Beyond T2 with three-electron density matrices: thioketene (H₂CCS) with C2–S at 1.9 Å, (8e, 8o)

The model geometry is planar C2v, with these bond lengths in Å: C1–C2 1.31; C2–S 1.56; C1–H1, C1–H2 1.09. Angles: C1–C2–S 180°, H1–C1–C2 121°. From there C2–S is set to 1.9 Å, the pieces moving rigidly. H is the Coulomb Hamiltonian of 8 electrons in the 8 natural orbitals of a ¹A₁ CASSCF/cc-pVDZ solution, with 11 inner orbitals (7 a₁, 2 b₁, 2 b₂) kept full. This finite model is defined by its integrals in double precision, and its lower bounds say nothing about the continuum.

Orbitals (C2v labels; main atomic weights):
1 (a₁): σ(C1–C2); C1 2p 40%, C2 2s 29%, C2 2p 20%
2 (a₁): σ(C2–S); S 3p 45%, C2 2p 29%
3 (b₁): π(C1–C2); C1 2p 52%, C2 2p 48%
4 (b₂): in-plane π(C2–S); S 3p 68%, C2 2p 31%
5 (b₂): in-plane π*(C2–S); C2 2p 64%, S 3p 31%
6 (b₁): π*(C1–C2); C2 2p 50%, C1 2p 47%
7 (a₁): σ*(C2–S); S 3p 51%, C2 2s 27%
8 (a₁): σ*(C1–C2); C2 2p 31%, C1 2p 25%, C1 2s 24%

The determinant Φ with occupations |22220000⟩ lies at −474.3090 hartree. E is H's lowest singlet eigenvalue, in millihartree (mEh) from there, and −E will be called the correlation energy. How much of the gap that the two-electron conditions leave do the four three-electron conditions close, and which of them matter?

Energy bounds are rounded outwards (lower ones down, upper ones up). The gaps and percentages that follow come from the printed numbers, except the last sentence's shares, which are rounded to add up to 100%.

⟨H⟩ is linear in the one- and two-electron density matrices (the moments), so its minimum under conditions that every state obeys is a lower bound, here certified in interval arithmetic. The minimizing moments are called the optimum. With annihilators a, occupations n = a†a and their total N, ⟨B†B⟩ ≥ 0 for any linear combination B of monomials aa (D), a†a† (Q) or a†a (G). For aaa (T1) or a†aa (T2), the three-electron terms cancel in ⟨B†B + BB†⟩ ≥ 0. The moments are spin-invariant, and obey the sum rules ⟨X(N − 8)⟩ = ⟨XS_z⟩ = 0 for X = 1 or a†a.

Full CI (492 ¹A₁ functions) gives a state Ψ with the leading weights |22220000⟩ 0.875, |22202000⟩ 0.037, |22020200⟩ 0.024, |21211010⟩ 0.023, |20220020⟩ 0.0086, |12120101⟩ 0.0064. Ψ proves E ≤ −139.4620 and is numerically exact, so a lower bound's gap to that is its own slack. With two-electron moments alone:
conditions | E ≥ | gap | gap over −E | seconds
DQG | −161.7 | 22.238 | 16% | 0.1
DQG+T1 | −147.47 | 8.008 | 5.7% | 0.3
DQG+T1+T2 | −140.667 | 1.205 | 0.86% | 2.0

T1 and T2 each ask only that a sum of two squares be positive. With three-electron moments as further unknowns, each square can be held positive alone: ⟨B†B⟩ ≥ 0 for B of type aaa (D3) and a†a†a† (Q3), which add up to T1, and a†aa (E3) and a†a†a (F3), which add up to T2. The sum rules, now also with X = a†a†aa, tie the 56 electron triples to the 28 pairs. The unknowns grow from 352 to 4,488, and the new conditions are matrices of these sizes, by spatial symmetry.
operators | a₁ | a₂ | b₁ | b₂
D3, Q3, spin 1/2 | 52 | 32 | 42 | 42
D3, Q3, spin 3/2 | 12 | 16 | 14 | 14
E3, F3, spin 1/2 | 160 | 96 | 128 | 128
E3, F3, spin 3/2 | 64 | 48 | 56 | 56

Each line below adds some of them to DQG+T1+T2. An eigenvalue is the least value of a condition's mean square over B with coefficients of norm 1, and the last column has those below −10⁻⁵ of the conditions left out, at the optimum found. That optimum is uncertified. Its three-electron moments do not enter ⟨H⟩ and need not be unique, so one violated inequality can sometimes be mended at no cost, even where the whole condition cannot.
added | E ≥ | gap over −E | share of the DQG+T1+T2 gap closed | seconds | eigenvalues
D3 and Q3 | −140.665 | 0.86% | 0.2% | 58 | E3 −0.0061, F3 −0.0064
E3 | −139.913 | 0.32% | 63% | 58 | D3 −0.00004, Q3 −0.0012, F3 −0.0023
F3 | −139.935 | 0.34% | 61% | 56 | D3 −0.0017, Q3 −0.00005, E3 −0.0028
E3 and F3 | −139.6002 | 0.099% | 89% | 65 | D3 −0.00006, Q3 −0.00004
all four | −139.5967 | 0.097% | 89% | 67 | –

With D3 and Q3, the optimum violates F3, for example on orbitals 3 [π(C1–C2)], 4 [in-plane π(C2–S)] and 6 [π*(C1–C2)]. Take B₁ = a†₄↑a†₆↑a₃↓ and B₂ = a†₃↑a†₄↑a₆↓.
rounded mean of | Ψ | optimum
B₁†B₁ = n₃↓(1−n₄↑)(1−n₆↑) = n₃↓ − n₃↓n₄↑ − n₃↓n₆↑ + n₃↓n₄↑n₆↑ | 0.0535 | 0.0542
B₂†B₂ = (1−n₃↑)(1−n₄↑)n₆↓ | 0.0017 | 0.0011
B₁†B₂ = (1−n₄↑)a†₃↑a†₃↓a₆↓a₆↑ | −0.0091 | −0.0091
In the last column the cross term's size exceeds the Cauchy–Schwarz limit √(0.0542×0.0011) = 0.0077. For B = B₁ + 5B₂, ⟨B†B⟩ = 0.0542 + 25×0.0011 − 10×0.0091 = −0.0093, against 0.0050 in Ψ. T2 lets this pass, because the optimum's ⟨BB†⟩ is about 21, which makes up for it. Imposing this 2×2 block alone gains next to nothing.

With E3, the optimum violates F3, for example on orbitals 1 [σ(C1–C2)], 2 [σ(C2–S)], 3 [π(C1–C2)] and 4 [in-plane π(C2–S)]. Take B₁ = a†₂↑a†₄↑a₃↓, B₂ = a†₃↑a†₄↑a₂↓ and B₃ = a†₁↑a†₄↑a₃↓.
rounded mean of | Ψ | optimum
B₁†B₁ = (1−n₂↑)n₃↓(1−n₄↑) = n₃↓ − n₂↑n₃↓ − n₃↓n₄↑ + n₂↑n₃↓n₄↑ | 0.00487 | 0.00518
B₂†B₂ = n₂↓(1−n₃↑)(1−n₄↑) | 0.00153 | 0.00138
B₃†B₃ = (1−n₁↑)n₃↓(1−n₄↑) | 0.00047 | 0.00022
B₁†B₂ = −(1−n₄↑)a†₃↑a†₃↓a₂↓a₂↑ | −0.00018 | −0.00071
B₁†B₃ = −n₃↓(1−n₄↑)a†₁↑a₂↑ | −0.00084 | −0.00106
B₂†B₃ = −(1−n₄↑)a†₁↑a†₂↓a₃↓a₃↑ | −0.00007 | −0.00042
For B = B₁ + B₂ + 3B₃, the last column gives ⟨B†B⟩ = 0.00518 + 0.00138 + 9×0.00022 − 2×0.00071 − 6×0.00106 − 6×0.00042 = −0.00176, against 0.00481 in Ψ. T2 lets this pass, because the optimum's ⟨BB†⟩ is about 0.29, which makes up for it. Imposing this 3×3 block alone gains next to nothing.

With F3, the optimum violates E3, for example on orbitals 2 [σ(C2–S)], 3 [π(C1–C2)], 4 [in-plane π(C2–S)], 5 [in-plane π*(C2–S)], 6 [π*(C1–C2)] and 7 [σ*(C2–S)]. Take B₁ = a†₅↓a₃↓a₃↑, B₂ = a†₄↓a₂↓a₂↑, B₃ = a†₅↓a₆↓a₆↑ and B₄ = a†₄↓a₇↓a₇↑.
rounded mean of | Ψ | optimum
B₁†B₁ = n₃↑n₃↓(1−n₅↓) = n₃↑n₃↓ − n₃↑n₃↓n₅↓ | 0.9006 | 0.8997
B₂†B₂ = n₂↑n₂↓(1−n₄↓) | 0.0422 | 0.0423
B₃†B₃ = (1−n₅↓)n₆↑n₆↓ | 0.0256 | 0.0258
B₄†B₄ = (1−n₄↓)n₇↑n₇↓ | 0.0026 | 0.0031
B₁†B₂ = a†₃↑a†₃↓a₅↓a†₄↓a₂↓a₂↑ = −a†₃↑a†₃↓a†₄↓a₅↓a₂↓a₂↑ | −0.0002 | −0.0002
B₁†B₃ = (1−n₅↓)a†₃↑a†₃↓a₆↓a₆↑ | −0.1494 | −0.1501
B₁†B₄ = a†₃↑a†₃↓a₅↓a†₄↓a₇↓a₇↑ = −a†₃↑a†₃↓a†₄↓a₇↓a₇↑a₅↓ | 0.0018 | 0.0018
B₂†B₃ = a†₂↑a†₂↓a₄↓a†₅↓a₆↓a₆↑ = −a†₂↑a†₂↓a†₅↓a₆↓a₆↑a₄↓ | 0.0006 | 0.0006
B₂†B₄ = (1−n₄↓)a†₂↑a†₂↓a₇↓a₇↑ | −0.0084 | −0.0089
B₃†B₄ = a†₆↑a†₆↓a₅↓a†₄↓a₇↓a₇↑ = −a†₄↓a†₆↑a†₆↓a₇↓a₇↑a₅↓ | −0.0005 | 0.0012
For B = B₁ − B₂ + 6B₃ − 5B₄, the last column gives ⟨B†B⟩ = 0.8997 + 0.0423 + 36×0.0258 + 25×0.0031 + 2×0.0002 − 12×0.1501 − 10×0.0018 − 12×0.0006 − 10×0.0089 − 60×0.0012 = −0.0387, against 0.0578 in Ψ. T2 lets this pass, because the optimum's ⟨BB†⟩ is about 24, which makes up for it. Imposing this 4×4 block alone gains next to nothing.

The optima can be compared with Ψ. In this selection, n with no arrow counts both spins, and S is an orbital's spin.
rounded mean of | Ψ | all four | DQG+T1+T2 | DQG
n₁ | 1.980 | 1.980 | 1.980 | 1.973
n₂ | 1.942 | 1.942 | 1.940 | 1.930
n₃ | 1.928 | 1.928 | 1.927 | 1.915
n₄ | 1.884 | 1.884 | 1.883 | 1.870
n₅ | 0.119 | 0.119 | 0.120 | 0.135
n₆ | 0.072 | 0.072 | 0.073 | 0.085
n₇ | 0.058 | 0.058 | 0.061 | 0.070
n₈ | 0.016 | 0.017 | 0.017 | 0.022
a†₅↑a†₅↓a₄↓a₄↑ | −0.193 | −0.193 | −0.192 | −0.202
a†₆↑a†₆↓a₃↓a₃↑ | −0.159 | −0.159 | −0.159 | −0.168
a†₇↑a†₇↓a₂↓a₂↑ | −0.099 | −0.099 | −0.102 | −0.109
S₂·S₇ | −0.015 | −0.015 | −0.015 | −0.018
S₄·S₅ | −0.014 | −0.014 | −0.014 | −0.012

So −139.5967 ≤ E ≤ −139.4620. The three-electron conditions divide the gap by about 1.205/0.1347 = 8.9, for 34 times the run time. What is left is the sum of the certificate's squares in Ψ. In the one found, before rounding, F3 holds 52%, E3 holds 44%, Q3 holds 3% and the others 1%.